Temple and Schur bounds for Fe₃ as a sulfide-bridged linear trimer

All 3 sites are Fe²⁺ (s = 2). H = Σ J Sᵢ·Sⱼ over 3 bonds (model values, cm⁻¹):
J = 150 on 1–3
J = 45 on 2–3
J = 40 on 1–2
Bound E(S), the lowest energy of total spin S, and find the ground state's spin.

Bounds are rounded outwards (lower ones down, upper ones up), and the terms of Schur's sum are rounded up. Errors and differences come from the printed numbers.

With S(…) summing spins, H is H₀ = 150 S₁·S₃ + 40 S(1,3)·S₂ plus V = 5 S₂·S₃. If S(1,3) has spin a, H₀ has Kambe's levels ε = 55 a(a+1) + 20 S(S+1) − 1020. Also 5 S₂·S₃ ≥ −5×2×(2 + 1) = −30.

By Weyl, a sector's nth level is at least its nth ε − 30; ρ is this bound for n = 2. Its first Kambe state has ⟨H⟩ = η ≥ E, where each bond of V adds J × projection factors × the dot product of the groups it joins. V's squared elements w to other states follow from 6j symbols, and only nonzero ones are listed. Temple gives E ≥ η − Σw/(ρ − η) if η < ρ. The Schur complement gives E ≥ L if L < ρ and Σ w/(ε − 30 − L) ≤ η − L.

S = 2, 5 multiplets: a = 0 at ε = −900, 1 at −790, 2 at −570, 3 at −240, …
  η = −900 + 0 = −900, and ρ = −820.
  To a = 1 at −790: w = 5²×12 = 300
  Temple: E ≥ −900 − 300/80 ≥ −903.75.
  Schur: L = −903.59 works, as 300/83.59 ≤ 3.58895 ≤ 3.59.

S = 1, 3 multiplets: a = 1 at ε = −870, 2 at −650, 3 at −320.
  η = −870 + 5×(1/2)×(−3) = −877.5, and ρ = −680.
  To a = 2 at −650: w = 5²×63/20 = 78.75
  Temple: E ≥ −877.5 − 78.75/197.5 ≥ −877.90.
  Schur: L = −877.9 works, as 78.75/197.9 ≤ 0.398 ≤ 0.4.

Diagonalization certifies −902.7355 ≤ E(2) ≤ −902.7354. Errors from that upper end, relative to η − E ≈ −900 + 902.7354 = 2.7354, with Schur and Ritz keeping the lowest Kambe states exactly:
  Weyl: ≥ −930 (997%)
  Temple: ≥ −903.75 (37%)
  1 state: ≥ −903.59 (31%), ≤ −900 (100%)
  2 states: ≥ −902.7365 (0.040%), ≤ −902.721 (0.53%)
  3 states: ≥ −902.7355 (<0.01%), ≤ −902.7354 (<0.01%)
With the true second level, about −790.620, in place of ρ, Temple's formula would give −900 − 300/109.38 ≈ −902.7427, an error of 0.27%.

For other spins Weyl gives E(0) ≥ −720 from a = 2, E(3) ≥ −700 from a = 1, E(4) ≥ −320 from a = 2, and no less for the rest. So S = 2 is lowest, by between −877.9 + 902.7354 = 24.8354 and −877.5 + 902.7355 = 25.2355 cm⁻¹.